Grand potential of free fermions on a two-dimensional net with coordination 4 and 6 at T = 1/4

The infinite net has sites A, B and C in each cell (r₁,r₂). The bonds are A–A(1,0), A–B, A–B(1,0), A–C, A–C(0,−1), B–B(1,0), B–C, B–C(−1,0) and their translates, where a bare letter means cell 0. Spinless fermions hop with the one-particle matrix h, whose elements are −1 on every bond, with site energies 1 on A and −1 on B, C measured from the chemical potential. With Boltzmann's constant 1, bound W = −1/6 − T ln 2 − Ω, where Ω is the grand potential per site.

Bounds are rounded outwards (lower ones down, upper ones up), and the gaps between them come from the printed numbers.

Over h's eigenvalues ε, Ω = ⟨ε⟩/2 − T⟨ln 2cosh(ε/2T)⟩. So W is the mean of g(x) = (1/4) ln cosh(2√x) over the spectrum of x = h². As a sum of T ln(1 + x/ν²) over Matsubara frequencies ν, g has derivatives of alternating sign. The absolute entries of h map the site weights (4, 4, 3) to (26, 26, 19), at most 13/2 times as much, so x ≤ 169/4.

Summing the squares in a row of hᵏ gives the diagonal of h²ᵏ.
At A, h²: 7×1² = 7; h⁴: 7² + 2×3² + 5×2² + 10×1² = 97; h⁶: 2×18² + 2×17² + 16² + 10² + 2×7² + 2×6² + 2×4² + 8×3² + 2×2² + 13×1² = 1877.
At B, h²: 7×1² = 7; h⁴: 7² + 4×4² + 2×3² + 2×2² + 8×1² = 147; h⁶: 29² + 2×22² + 2×19² + 2×18² + 4×8² + 2×7² + 4×4² + 2×3² + 6×2² + 12×1² = 3651; h⁸: 147² + 2×111² + 2×92² + 2×81² + 2×54² + 2×50² + 2×47² + 2×26² + 2×25² + 4×14² + 4×13² + 2×11² + 6×10² + 2×8² + 2×7² + 4×4² + 10×3² + 8×1² = 96843.
At C, h²: 5×1² = 5; h⁴: 5² + 2×4² + 3×2² + 10×1² = 79; h⁶: 2×19² + 16² + 15² + 10² + 2×9² + 2×8² + 2×6² + 2×4² + 4×3² + 6×2² + 12×1² = 1769; h⁸: 2×92² + 79² + 52² + 2×51² + 2×47² + 2×43² + 2×27² + 2×26² + 2×22² + 18² + 2×14² + 4×13² + 2×10² + 4×9² + 2×8² + 5×4² + 12×3² + 2² + 10×1² = 45215.

For k = 0, 1, …, the moments mₖ = ⟨xᵏ⟩ begin 1, 19/3, 323/3, 7297/3, 62161, 5082889/3, 143980865/3, 1395078143. The means of (169/4 − x)xᵏ begin 431/12, 1919/12, 25399/12, 487261/12, 11184071/12, 283084781/12.

A Gauss, Radau or Lobatto rule replaces the spectrum by a few weighted nodes with the same moments up to order K, fixing none, one or both ends of x's range as nodes. The others are the roots of a polynomial that is orthogonal under the weight which vanishes at those ends. The rule integrates a Hermite interpolant of g, whose remainder has one sign, so rules with a node at 0 give lower bounds and the others upper bounds.
K = 1: Lobatto gives (431/507) g(0) + (76/507) g(169/4), so W ≥ 0.461.
   Gauss gives g(19/3), so W ≤ 1.086.
K = 2: Radau gives (32/51) g(0) + (19/51) g(17), so W ≥ 0.703.
   Radau gives 0.95024 g(1919/431) + 0.04976 g(169/4) ≈ 0.83793 + 0.15310, so W ≤ 0.992.
K = 3: Lobatto gives 0.5641 g(0) + 0.4164 g(13.24) + 0.01945 g(169/4) ≈ 0 + 0.685 + 0.060, so W ≥ 0.745.
   Gauss, from the roots of 304x² − 7877x + 17157, gives 0.8137 g(2.401) + 0.1863 g(23.51) ≈ 0.4898 + 0.4194, so W ≤ 0.910.
K = 4: Radau, from the roots of 17157x² − 593123x + 3493900, gives 0.45356 g(0) + 0.43275 g(7.531) + 0.11369 g(27.04) ≈ 0 + 0.5188 + 0.2759, so W ≥ 0.794.
   Radau, from the roots of x² − 22.20x + 39.91, gives 0.7706 g(1.973) + 0.2215 g(20.23) + 0.007870 g(169/4) ≈ 0.4084 + 0.4597 + 0.0242, so W ≤ 0.893.
K = 5: Lobatto, from the roots of x² − 31.33802x + 160.8615, gives 0.4242 g(0) + 0.43685 g(6.4681) + 0.13606 g(24.870) + 0.002933 g(169/4) ≈ 0 + 0.4798 + 0.3157 + 0.0090, so W ≥ 0.804.
   Gauss, from the roots of 2377037x³ − 100733147x² + 964931852x − 1047379232, gives 0.6616 g(1.242) + 0.2569 g(12.31) + 0.08149 g(28.83) ≈ 0.256 + 0.406 + 0.205, so W ≤ 0.867.

Gaps are relative to the last row's midpoint, W ≈ 0.841, and some odd K are skipped.
K | W ≥ | W ≤ | gap/W
6 | 0.819 | 0.861 | 5.0%
7 | 0.824 | 0.853 | 3.4%
8 | 0.831 | 0.851 | 2.4%
10 | 0.8364 | 0.8456 | 1.1%
12 | 0.8386 | 0.8432 | 0.55%
14 | 0.8396 | 0.8420 | 0.29%
16 | 0.8400 | 0.8414 | 0.17%
18 | 0.84032 | 0.84097 | 0.077%
20 | 0.84044 | 0.84079 | 0.042%
These rules and 20 exact moments took 0.2 s. The high-temperature series begins 19/6 − 323/9 + 116752/135 − 8453896/315 ≈ −26006, with growing terms. At K = 8, knowing only x ≤ 169/2 gives W ≤ 0.852, and having no ceiling W ≤ 0.853, which multiply the gap by 1.1 and 1.1.

Now reverse the hopping's sign on the A–A(1,0) and A–C(0,−1) bonds.
At A, h²: 7×1² = 7; h⁴: 7² + 2×3² + 2² + 10×1² = 81; h⁶: 2×14² + 12² + 2×11² + 10² + 9² + 2×5² + 4×4² + 2×3² + 2×2² + 18×1² = 1117.
At B, h²: 7×1² = 7; h⁴: 7² + 4×4² + 10×1² = 123; h⁶: 25² + 2×18² + 2×17² + 2×14² + 4×6² + 2×5² + 6×2² + 14×1² = 2475.
At C, h²: 5×1² = 5; h⁴: 5² + 2×4² + 2² + 10×1² = 71; h⁶: 2×17² + 15² + 12² + 10² + 2×6² + 2×5² + 2×4² + 4×3² + 2×2² + 12×1² = 1257.
The moments become 1, 19/3, 275/3, 4849/3, 31729, 1999769/3, …, first differing at m₂. With the same K for both models, it takes K = 11 to prove that this lowers Ω, by W ≥ 0.8442 against the old bound, W ≤ 0.8438.